Whole electrons as constraints: HCNH as the C–N bond stretches, (7e, 7o)

The model geometry is planar Cs, with these bond lengths in Å: C–N 1.23; C–H1 1.11; N–H2 1.03. Angles: H1–C–N 125°, H2–N–C 118°. Dihedral: H1–C–N–H2 180°. From there C–N is set to r = 1.23, 2.5, 3.1 and 3.9 Å, the pieces moving rigidly. At each point H is the Coulomb Hamiltonian of 7 electrons in the 7 active orbitals of a ²A′ CASSCF/cc-pVDZ solution, with 4 inner orbitals (4 a′) kept full. This finite model is defined by its integrals in double precision, and its lower bounds say nothing about the continuum.

The active orbitals are rotated to diagonalize their Löwdin population on one side of the bond, A (C and H1), assigned to A if that exceeds ½, and made natural within each side. At 3.9 Å, A has orbitals 1, 2, 3, 4 and 5 of these (Cs labels):
1 (a′): σ(C–H1); H1 1s 44%, C 2p 30%
2 (a′): on C; C 2s 64%, C 2p 36%
3 (a″): C 2pπ
4 (a′): C 2p
5 (a′): σ*(C–H1); H1 1s 52%, C 2p 33%
6 (a″): N 2pπ
7 (a′): N 2p

E(r) is H's lowest doublet eigenvalue, in millihartree (mEh) from −93.486 hartree, and the stretching energy is E(3.9 Å) − E(1.23 Å). Do the density-matrix lower bounds share out fractions of an electron, and what does it buy to forbid that?

Energy bounds are rounded outwards (lower ones down, upper ones up). The gaps and percentages that follow come from the printed numbers.

⟨H⟩ is linear in the one- and two-electron density matrices (the moments), so its minimum under conditions that every state obeys is a lower bound, here certified in interval arithmetic. The minimizing moments are called the optimum. With annihilators a, occupations n = a†a and their total N, ⟨B†B⟩ ≥ 0 for any linear combination B of monomials aa (D), a†a† (Q) or a†a (G). For aaa (T1) or a†aa (T2), the three-electron terms cancel in ⟨B†B + BB†⟩ ≥ 0. With S_z = S = 1/2, the sum rules are ⟨X(N↑ − 4)⟩ = ⟨X(N↓ − 3)⟩ = ⟨XS₊⟩ = 0 for X = 1 or a†a.

A count K, meaning a sum of occupations with integer coefficients, has integer eigenvalues, so ⟨(K − j)(K − j − 1)⟩ ≥ 0 for every whole j. This cut is linear in the moments. It says that if ⟨K⟩ has the fractional part f, then K's variance is at least f(1 − f), where G only asks for 0.

Full CI gives a numerically exact trial state Ψ, and a stretching energy of 216.078 mEh. Each lower bound below is followed by its gap to the trial energy, as a share of that. N_A counts the active electrons on A, and is listed by its mean and variance (rounded and uncertified).
r | E ≤ | N_A in Ψ | E ≥ by DQG | its N_A | E ≥ by DQG+T1+T2 | its N_A
1.23 Å | −0.373 | 4.679, 0.625 | −10.71 (4.8%) | 4.679, 0.605 | −0.588 (0.10%) | 4.679, 0.623
2.5 Å | 217.711 | 4.994, 0.030 | 201.37 (7.6%) | 4.976, 0.040 | 217.053 (0.30%) | 4.992, 0.032
3.1 Å | 215.533 | 5.000, 0.003 | 203.04 (5.8%) | 4.997, 0.005 | 215.393 (0.065%) | 5.000, 0.003
3.9 Å | 215.705 | 5.000, 0.000 | 203.80 (5.5%) | 4.999, 0.001 | 215.609 (0.044%) | 5.000, 0.000
At 3.9 Å neither optimum clearly breaks the cut for N_A, but other counts can still be too sharp.

At 3.9 Å, Ψ has the leading weights |2210011⟩ 0.954, |2012011⟩ 0.032, |0210211⟩ 0.0070, |1210111⟩ 0.0021 (digits are occupations), and the mean occupations 1.98, 1.93, 1.00, 0.07, 0.02, 1.00, 1.00. The DQG optimum has 1.97, 1.89, 1.00, 0.11, 0.03, 1.00, 1.00. A search over coefficients 0 and ±1 now adds, at first one at a time, cuts that are violated by over 0.001 (n with no arrow counts both spins). Each line describes the optimum under the cuts above it, only the first few are shown, and a sum marked ≈ was taken before rounding. From DQG, each line's cut is the best of up to six tried.

From DQG, where E ≥ 203.80:
K = n₃↓ + n₅↓ − n₅↑ has the mean 0.6268 and the variance 0.2265, below 0.6268×0.3732 = 0.2339 (in Ψ, 0.6666 and 0.2231). Imposing ⟨K(K − 1)⟩ ≥ 0 gives E ≥ 203.87, with 0.6% of the gap closed.
K = n₁↑ + n₃↓ + n₄↓ − n₁↓ − n₄↑ − n₇↑ has the mean −0.188 and the variance 0.141, below 0.812×0.188 = 0.153 (in Ψ, −0.168 and 0.147). Imposing ⟨K(K + 1)⟩ ≥ 0 gains next to nothing.

At 2.5 Å, the orbitals are 1 [σ(C–H1), a′], 2 [on C, a′], 3 [C 2pπ, a″], 4 [C 2p, a′], 5 [σ*(C–H1), a′], 6 [N 2p, a′] and 7 [N 2pπ, a″], with the first 5 on A. Ψ has the leading weights |2210011⟩ 0.910, |2012011⟩ 0.028, |2111011⟩ 0.017, |2110021⟩ 0.012, and the mean occupations 1.98, 1.90, 1.00, 0.09, 0.02, 1.00, 1.00. The DQG optimum has 1.97, 1.82, 0.99, 0.17, 0.03, 1.01, 1.01.

From DQG, where E ≥ 201.37:
K = n₃↑ + n₅↑ − n₅↓ has the mean 0.4064 and the variance 0.2341, below 0.4064×0.5936 = 0.2412 (in Ψ, 0.3359 and 0.2243). Imposing ⟨K(K − 1)⟩ ≥ 0 gives E ≥ 201.43, with 0.4% of the gap closed.
K = n₂↑ + n₃↑ + n₄↑ + n₅↓ + n₆↑ + n₇↑ − n₂↓ − n₃↓ − n₄↓ − n₅↑ − n₆↓ has the mean 1.258 and the variance 0.179, below 0.258×0.742 = 0.191 (in Ψ, 1.200 and 0.177). Imposing ⟨(K − 1)(K − 2)⟩ ≥ 0 gains next to nothing.

The lower bounds after up to 47 such cuts each (at most 12 a round), with the share of each gap that the cut for N_A alone closes, and that all of them close (– if the search found none violated by over 0.001 at the start, or there was no gap):
r | DQG and cuts | N_A alone | all cuts | DQG+T1+T2 and cuts | N_A alone | all cuts
1.23 Å | −10.71 (4.8%) | – | – | −0.588 (0.10%) | – | –
2.5 Å | 201.50 (7.5%) | – | 0.8% | 217.053 (0.30%) | – | –
3.1 Å | 203.15 (5.7%) | – | 0.9% | 215.393 (0.065%) | – | –
3.9 Å | 203.93 (5.4%) | – | 1.1% | 215.609 (0.044%) | – | –

At 3.9 Å, DQG with cuts (31 s, the whole search included) is still looser than DQG+T1+T2 without (11 s). In this orbital space the stretching energy is at least 203.80 − (−0.373) = 204.173 mEh by DQG, and at least 215.609 − (−0.373) = 215.982 by DQG+T1+T2.